The one-dimensional soft-Coulomb model of [He–H–H–He–H]³⁺

Four electrons on a continuous line repel by w(r) = 1/√(r² + 1), in atomic units. Fixed nuclei of charges 2, 1, 1, 2 and 1 at x = −5.5, −3.5, −0.5, 2.5 and 5.5 attract each with v(x) = −2/√((x + 5.5)² + 1) − 1/√((x + 3.5)² + 1) − 1/√((x + 0.5)² + 1) − 2/√((x − 2.5)² + 1) − 1/√((x − 5.5)² + 1). E is the lowest singlet. Nuclear repulsion is not included.

Bounds, including those on v, orbital energies and Onsager's cost, are rounded outwards (lower ones down, upper ones up). Gaps and the percentage recovered come from the printed numbers.

Cutting the line at ±12 with Neumann conditions can only lower E, and v ≥ −0.703 outside. With one, two, three or four electrons out there, their repulsion dropped and the rest bounded as below, the energy is at least −6.872 − 0.703 = −7.575, −5.052 − 2 × 0.703 = −6.458, −2.610 − 3 × 0.703 = −4.719 or −4 × 0.703 = −2.812. So a lower bound for |x| < 12 holds on the whole line, up to −7.575.

At the nuclei, v(−5.5) = −2 − 1/√5 − 1/√26 − 2/√65 − 1/√122 = −2.982, v(−3.5) = −2/√5 − 1 − 1/√10 − 2/√37 − 1/√82 = −2.650, v(−0.5) = −2/√26 − 1/√10 − 1 − 2/√10 − 1/√37 = −2.505, v(2.5) = −2/√65 − 1/√37 − 1/√10 − 2 − 1/√10 = −3.045 and v(5.5) = −2/√122 − 1/√82 − 1/√37 − 2/√10 − 1 = −2.088. Inside the cuts, orbitals 1 to 6 have energies of at least −2.610, −2.590, −2.248, −2.054, −1.855, −1.607. Dropping w gives E ≥ −2 × 2.610 − 2 × 2.590 = −10.400.

Onsager: w is positive definite, so the four electrons with countercharges 1, 0.7, 0.5, 1.2 and 0.3 at −5.5, −3.5, −0.5, 2.5 and 5.5 have energy ≥ 0, self-terms included. In place of their repulsion, v becomes −1/√((x + 5.5)² + 1) − 0.3/√((x + 3.5)² + 1) − 0.5/√((x + 0.5)² + 1) − 0.8/√((x − 2.5)² + 1) − 0.7/√((x − 5.5)² + 1), at a cost of ½(4 + 1² + 0.7² + 0.5² + 1.2² + 0.3²)w(0) + 0.7w(2) + 1.31w(3) + 0.5w(5) + 0.99w(6) + 1.2w(8) + 0.21w(9) + 0.3w(11) ≤ 4.823. The new levels inside the cuts give E ≥ −2 × 1.143 − 2 × 1.115 − 4.823 = −9.339, recovering 55% of w's effect (about 1.93).

A preliminary trial state gives E ≤ −8.46. Bazley's inequality w ≥ P[P(w + c)⁻¹P]⁻¹P − c holds for any projection P and shift c > 0. If P keeps the orbital products with energy under the cutoff −8.46 + 6c, all others stay at or above −8.46, and a finite matrix gives the bound. Projected singly, the pairs in the orbitals (1,1,2,2), even or odd under exchange, would trade means for harmonic means:
pair | number | ⟨w⟩ | 1/⟨1/(w + 0.02)⟩ − 0.02
(1,1) even | 1 | 0.628 | 0.444
(1,2) odd | 3 | 0.225 − 0.075 ≈ 0.150 | 0.143
(1,2) even | 1 | 0.225 + 0.075 ≈ 0.300 | 0.184
(2,2) even | 1 | 0.635 | 0.435
First order is about −10.400 + 0.628 + 3 × 0.150 + 0.300 + 0.635 ≈ −8.387. The cutoff −8.34 keeps 107 singlets and gives −8.488. The best trial state's main configurations in the first eight orbitals have these uncertified weights.
orbitals | energy | in that matrix's lowest state | in the best trial state
(1,1,2,2) | −2 × 2.610 − 2 × 2.590 = −10.400 | 0.8990 | 0.8841
(1,1,2,5) | −2 × 2.610 − 2.590 − 1.855 = −9.665 | 0.0307 | 0.0336
(1,1,2,6) | −2 × 2.610 − 2.590 − 1.607 = −9.417 | 0.0094 | 0.0110
(1,2,2,5) | −2.610 − 2 × 2.590 − 1.855 = −9.645 | 0.0091 | 0.0094
(2,2,3,4) | −2 × 2.590 − 2.248 − 2.054 = −9.482 | 0.0047 | 0.0054
(2,2,3,3) | −2 × 2.590 − 2 × 2.248 = −9.676 | 0.0049 | 0.0054
(1,2,3,4) | −2.610 − 2.590 − 2.248 − 2.054 = −9.502 | 0.0041 | 0.0047
all others | – | 0.0381 | 0.0464

Rayleigh–Ritz with walls at ±12 gives upper bounds, and gaps are relative to w's effect, 1.93.
c | cutoff | Neumann states | lower | upper | gap | time
0.02 | −8.34 | 107 | −8.488 | −8.468 | 1.0% | 60 ms
0.15 | −7.56 | 304 | −8.4787 | −8.4713 | 0.38% | 0.11 s
0.3 | −6.66 | 789 | −8.4753 | −8.4722 | 0.16% | 0.36 s
So −8.4753 ≤ E ≤ −8.4722. The trial state has ⟨Σw⟩ ≈ 1.82 and largest natural occupations 1.956, 1.950, 0.048, 0.036, with 1.2225, 0.7359, 0.3282, 1.5268 and 0.1866 electrons nearest to x = −5.5, −3.5, −0.5, 2.5 and 5.5.

Moving the five nuclei gives:
spacings | nuclear repulsion | that plus E
1, 2, 2, 2 | 6.2421 | [−4.0587, −4.0551]
1.5, 2.5, 2.5, 2.5 | 5.0010 | [−4.2679, −4.2647]
2, 3, 3, 3 | 4.14864 | [−4.3267, −4.3235]
2.5, 3.5, 3.5, 3.5 | 3.5364 | [−4.3254, −4.3200]
3.5, 4.5, 4.5, 4.5 | 2.7238 | [−4.2853, −4.2767]
So along this path the total has a local minimum between (1.5, 2.5, 2.5, 2.5) and (3.5, 4.5, 4.5, 4.5).